Lattice gas on the breathing kagome lattice, with a hard core, V₄, V₄′ and V₅

The infinite breathing kagome lattice has sites (0,0), (2,0), (0,2), repeated with periods (5,0) and (0,5), with metric R² = x² + xy + y². Each site has an occupation n = 0 or 1, and H = Σ V nᵢnⱼ, counting each pair once, with couplings labelled by symmetry class. No two particles may form a pair of class 1, 2 or 3.

class | R² | example | pairs per site
1 | 4 | (0,0) to (2,0) | 1
2 | 9 | (−3,0) to (0,0) | 1
3 | 19 | (−3,0) to (0,2) | 2
4 | 25 | (0,0) to (5,0) | 2
4′ | 25 | (0,2) to (5,2) | 1
5 | 39 | (0,0) to (5,2) | 2

Bound the least energy per site E₀ at each density θ from 0 to close packing, for (V₄, V₄′, V₅) = (5, 5, 1), (8, 7, −5), (6, 1, 4) and (3, 1, 1).

With spatial averages θ = ⟨n⟩ and P = ⟨nᵢnⱼ⟩, the energy per site is E = 2V₄P₄ + V₄′P₄′ + 2V₅P₅. An inequality that holds in every state of a small cluster can be averaged over all the cluster's symmetry images. That makes it a linear constraint on these moments in any configuration, periodic or not. Below, a, b, c, … are the values on a cluster's sites, in order, and brackets give the classes of their pairs. Coexisting domains of two structures attain the chord between their points (θ, E). Kanamori's method proves a chord to be E₀ by writing E minus the chord as a sum of nonnegative terms.

For (5, 5, 1), E = 10P₄ + 5P₄′ + 2P₅. A search of periodic cells suggests these structures, with moments (θ, P₄, P₄′, P₅):
I: the empty lattice; (0, 0, 0, 0); E = 0
II: particles only where 2x − y ≡ 0 mod 7 (21-site cell); (1/7, 0, 0, 0); E = 0
III: particles only where x − y ≡ 2, 13 mod 20 (12-site cell); (1/6, 0, 0, 1/12); E = 1/6
IV: particles only where 3x + y ≡ 1, 2 mod 15 (9-site cell); (2/9, 1/18, 1/9, 1/18); E = 11/9
V: particles only where x ≡ 2 mod 5 (3-site cell); (1/3, 1/3, 1/3, 0); E = 5

Chord I–II is exact, as E = 10P₄ + 5P₄′ + 2P₅ ≥ 0.
On the 7-site cluster a (0,0), b (2,0), c (5,0), d (0,2), e (5,2), f (0,5), g (2,5) [ab, ad, bc, bd, be, bf, cd, ce, cg, df, dg, ef, eg, fg excluded; ac, af in class 4; bg, cf, de in 4′; ae, ag in 5], the integer N = a+b+c+d+e+f+g has ⟨N⟩ = 7θ and ⟨N²⟩ = 7θ + 4P₄ + 6P₄′ + 4P₅, so (N−1)(N−2) ≥ 0 gives L₁ = 1 − 7θ + 2P₄ + 3P₄′ + 2P₅ ≥ 0.
Chord II–III is exact, as E − (7θ − 1) = L₁ + 8P₄ + 2P₄′ ≥ 0.
On the 8-site cluster a (5,−3), b (0,0), c (2,0), d (5,0), e (7,0), f (0,2), g (5,2), k (0,5), add these lines, whose means follow the arrows:
  −(a + b + c + d + f + g) → −6θ
  af + ag + bd + bk → 4P₄
  fg → P₄′
  bg − ek → 0, in class 5
Over 24 allowed states the least sum is −1, so L₂ = 1 − 6θ + 4P₄ + P₄′ ≥ 0.
Chord III–IV is exact, as E − (19θ − 3) = L₁ + 2L₂ ≥ 0.
On a (0,−3), b (−3,0), c (0,0), d (2,0), e (0,2) [ab, ac, ad, bc, be, cd, ce, de excluded; ae, bd in 4], N = a+b+c+d+e has ⟨N⟩ = 5θ and ⟨N²⟩ = 5θ + 4P₄, so (N−1)(N−2) ≥ 0 gives L₃ = 1 − 5θ + 2P₄ ≥ 0.
On a (2,0), b (5,0), c (0,2), d (5,2), e (0,5), f (2,5) [ab, ac, ad, ae, bc, bd, bf, ce, cf, de, df, ef excluded; af, be, cd in 4′], N = a+b+c+d+e+f has ⟨N⟩ = 6θ and ⟨N²⟩ = 6θ + 6P₄′, so (N−1)(N−2) ≥ 0 gives L₄ = 1 − 6θ + 3P₄′ ≥ 0.
On a (2,−5), b (0,−3), c (−5,0), d (−3,0), e (0,0), f (0,2) [ab, ae, bc, bd, be, cd, de, df, ef excluded; ad, bf, ce in 4; ac, af, cf in 5], N = a+b+c+d+e+f has ⟨N⟩ = 6θ and ⟨N²⟩ = 6θ + 6P₄ + 6P₅, so (N−1)(N−2) ≥ 0 gives L₅ = 1 − 6θ + 3P₄ + 3P₅ ≥ 0.
Chord IV–V is exact, as E − (34θ − 19/3) = 4L₃ + (5/3)L₄ + (2/3)L₅ ≥ 0.
On (0,2), (5,2) [in class 4′], L₆ = ⟨a(1−b)⟩ = θ − P₄′ ≥ 0.
Also 1/3 − θ = (1/3)L₄ + L₆, so V is close-packed.

So at chemical potential μ the ground state has θ = 1/7 for 0 < μ < 7, θ = 1/6 for 7 < μ < 19 and θ = 2/9 for 19 < μ < 34. A linear program at fixed θ also bounds E₀, starting from the range that the one-site moment leaves each term alone (Fréchet's inequalities). The table gives its bound at the θ of II, III, IV and V as larger clusters are admitted, and the worst gap there, relative to |E| = 5 of V.

θ | 1/7 | 1/6 | 2/9 | 1/3 | gap
each term alone (Fréchet) | 0 | 0 | 0 | 0 | 100%
plus L on ≤ 5 sites | 0 | 0 | 5/9 | 10/3 | 33%
plus L on ≤ 6 sites | 0 | 0 | 11/9 | 5 | 3.3%
plus L on ≤ 7 sites | 0 | 1/6 | 11/9 | 5 | 0
plus L on ≤ 8 sites | 0 | 1/6 | 11/9 | 5 | 0

For (8, 7, −5), E = 16P₄ + 7P₄′ − 10P₅. The candidates are:
I: θ = 0, E = 0
III: θ = 1/6, E = −5/6
IV: θ = 2/9, E = 10/9
V: θ = 1/3, E = 23/3

On (0,0), (5,2), (2,5) [bc excluded; ab, ac in 5], (b+c−a)(b+c−a−1) ≥ 0 gives L₇ = θ − 2P₅ ≥ 0.
Chord I–III is exact, as E + 5θ = 5L₇ + 16P₄ + 7P₄′ ≥ 0.
On a (5,−3), b (0,0), c (2,0), d (5,0), e (0,2), f (5,2), g (0,5), k (2,5), add:
  k − (a + c + d + e + f + g) → −5θ
  ae + af → 2P₄
  dg + ef − ck → P₄′
  −2bk → −2P₅
  ag − ak → 0, in a further class 6, with R² = 49
Over 22 allowed states the least sum is −1, so L₈ = 1 − 5θ + 2P₄ + P₄′ − 2P₅ ≥ 0.
Chord III–IV is exact, as E − (35θ − 20/3) = (1/6)L₁ + (4/3)L₂ + (31/6)L₈ ≥ 0.
On the sites of L₈, add:
  k − (a + c + d + e + g) → −4θ
  ae → P₄
  dg − ck → 0, in class 4′
  −bf − 2bk → −3P₅
  ag − ak → 0, in class 6
Over 22 allowed states the least sum is −1, so L₉ = 1 − 4θ + P₄ − 3P₅ ≥ 0.
Chord IV–V is exact, as E − (59θ − 12) = (7/3)L₄ + (19/6)L₅ + (13/2)L₉ ≥ 0.
So θ = 1/6 for −5 < μ < 35 and θ = 2/9 for 35 < μ < 59. At θ = 1/3 the linear program's bound, with Fréchet's inequalities always kept, drops from 23/3 to 62/9 without L₄ and 6 without L₉. No other single L matters there.

For (6, 1, 4), E = 12P₄ + P₄′ + 8P₅. The candidates are:
I: θ = 0, E = 0
II: θ = 1/7, E = 0
VI: particles only at (5,−5), (0,0), (12,0), (−8,5), (0,7), (5,7), with periods (10,10), (−10,20) (36-site cell); (1/6, 0, 1/12, 0); E = 1/12
VII: particles only at (0,0), (7,0), (−5,7), (0,7), (5,7), with periods (15,0), (0,15) (27-site cell); (5/27, 0, 1/9, 1/27); E = 11/27
IV: θ = 2/9, E = 11/9
V: θ = 1/3, E = 13/3

Chord I–II is exact, as E = 12P₄ + P₄′ + 8P₅ ≥ 0.
On a (5,−5), b (0,0), c (2,0), d (5,0), e (7,0), f (0,2), g (5,2), k (0,5), l (2,5), add:
  −(c + d + e + f + g + k + l) → −7θ
  bd + bk + ce + el → 4P₄
  cl + dk + fg − ab → 2P₄′
  ae + bg + bl + ef + ek → 5P₅
Over 46 allowed states the least sum is −1, so L₁₀ = 1 − 7θ + 4P₄ + 2P₄′ + 5P₅ ≥ 0.
Chord II–VI is exact, as E − ((7/2)θ − 1/2) = (1/2)L₁₀ + 10P₄ + (11/2)P₅ ≥ 0.
On a (5,−8), b (−3,−5), c (0,−5), d (2,−5), e (5,−5), f (7,−5), g (−5,−3), k (0,−3), l (5,−3), m (−5,0), o (−3,0), p (0,0), r (2,0), s (5,0), t (7,0), u (−5,2), v (0,2), w (5,2), β (−8,5), γ (−5,5), ζ (−3,5), η (0,5), κ (2,5), ξ (−5,7), π (0,7), add:
  −(b + d + g + l + u + ζ) − 2(c + e + k + m + o + t + w + γ + κ + π) − 3(s + η) − 4(r + v) → −40θ
  3(lw + ζκ) + 2(rt + tκ + vπ + wπ) + bd + ce + cp + do + es + fr + gu + ku + kv + lv + mp + mγ + or + ps + pη + rζ + vξ + γη → 32P₄
  2(cm + rκ + sη + vw) + bo + gk → 10P₄′
  2(et + rπ + tv + γπ) + cu + dm + ev + rγ + sπ + tη → 14P₅
  eo + kγ − (ap + pβ) → 0, in class 6
  be + gγ − 2lζ → 0, in a further class 7, with R² = 64
  ag + bβ + cγ + em − (fκ + kw + oκ + wξ) → 0, in a further class 8, with R² = 75
Over 6,836 allowed states the least sum is −6, so L₁₁ = 3 − 20θ + 16P₄ + 5P₄′ + 7P₅ ≥ 0.
Chord VI–VII is not proved: E − ((35/2)θ − 137/48) = (1/16)L₂ + (107/48)L₅ + (3/16)L₁₁ + (33/16)P₄ ≥ 0 falls 1/48 short, at moments (13/72, 0, 1/12, 1/36) for which no structure was found.
Chord VII–IV is exact, as E − (22θ − 11/3) = L₂ + (8/3)L₅ ≥ 0.
Chord IV–V is exact, as E − (28θ − 5) = 2L₃ + (1/3)L₄ + (8/3)L₅ ≥ 0.
So θ = 1/7 for 0 < μ < 7/2 and θ = 2/9 for 22 < μ < 28. This leaves out the structures next to an unproved chord. At θ = 1/3 the linear program's bound drops from 13/3 to 38/9 without L₄. No other single L matters there.

For (3, 1, 1), E = 6P₄ + P₄′ + 2P₅. The candidates are:
I: θ = 0, E = 0
II: θ = 1/7, E = 0
VIII: particles only where 2x − y ≡ 0, 14, 15, 33 mod 40 (24-site cell); (1/6, 0, 1/24, 1/48); E = 1/12
VII: θ = 5/27, E = 5/27
IV: θ = 2/9, E = 5/9
V: θ = 1/3, E = 7/3

Chord I–II is exact, as E = 6P₄ + P₄′ + 2P₅ ≥ 0.
On a (0,−3), b (5,−3), c (−5,0), d (−3,0), e (0,0), f (2,0), g (5,0), k (7,0), l (−5,2), m (0,2), o (5,2), p (−5,5), r (−3,5), s (0,5), t (2,5), add:
  p + t − (a + b + c + d + g + k + l + o + r + s) − 2(e + f + m) → −14θ
  al + am + bm + bo + ce + cp + df + eg + es + fk + fr + kt → 12P₄
  2ab + dr + gs + lm + mo − (ep + ft) → 4P₄′
  cm + cr + eo + et + fl + fp + km + ks → 8P₅
  ar + bs − (ap + bt) → 0, in class 6
  cf + ek − 2pt → 0, in a further class 6′, with R² = 49
Over 250 allowed states the least sum is −2, so L₁₂ = 1 − 7θ + 6P₄ + 2P₄′ + 4P₅ ≥ 0.
Chord II–VIII is exact, as E − ((7/2)θ − 1/2) = (1/2)L₁₂ + 3P₄ ≥ 0.
Chord VIII–VII is not proved: E − ((11/2)θ − 41/48) = (1/16)L₂ + (11/48)L₅ + (3/16)L₁₁ + (33/16)P₄ ≥ 0 falls 1/48 short, at moments (13/72, 0, 1/12, 1/36) for which no structure was found.
Chord VII–IV is exact, as E − (10θ − 5/3) = L₂ + (2/3)L₅ ≥ 0.
Chord IV–V is exact, as E − (16θ − 3) = 2L₃ + (1/3)L₄ + (2/3)L₅ ≥ 0.
So θ = 1/7 for 0 < μ < 7/2 and θ = 2/9 for 10 < μ < 16. This leaves out the structures next to an unproved chord. At θ = 1/3 the linear program's bound drops from 7/3 to 20/9 without L₄. No other single L matters there.

The searches whose results were kept took 1 s.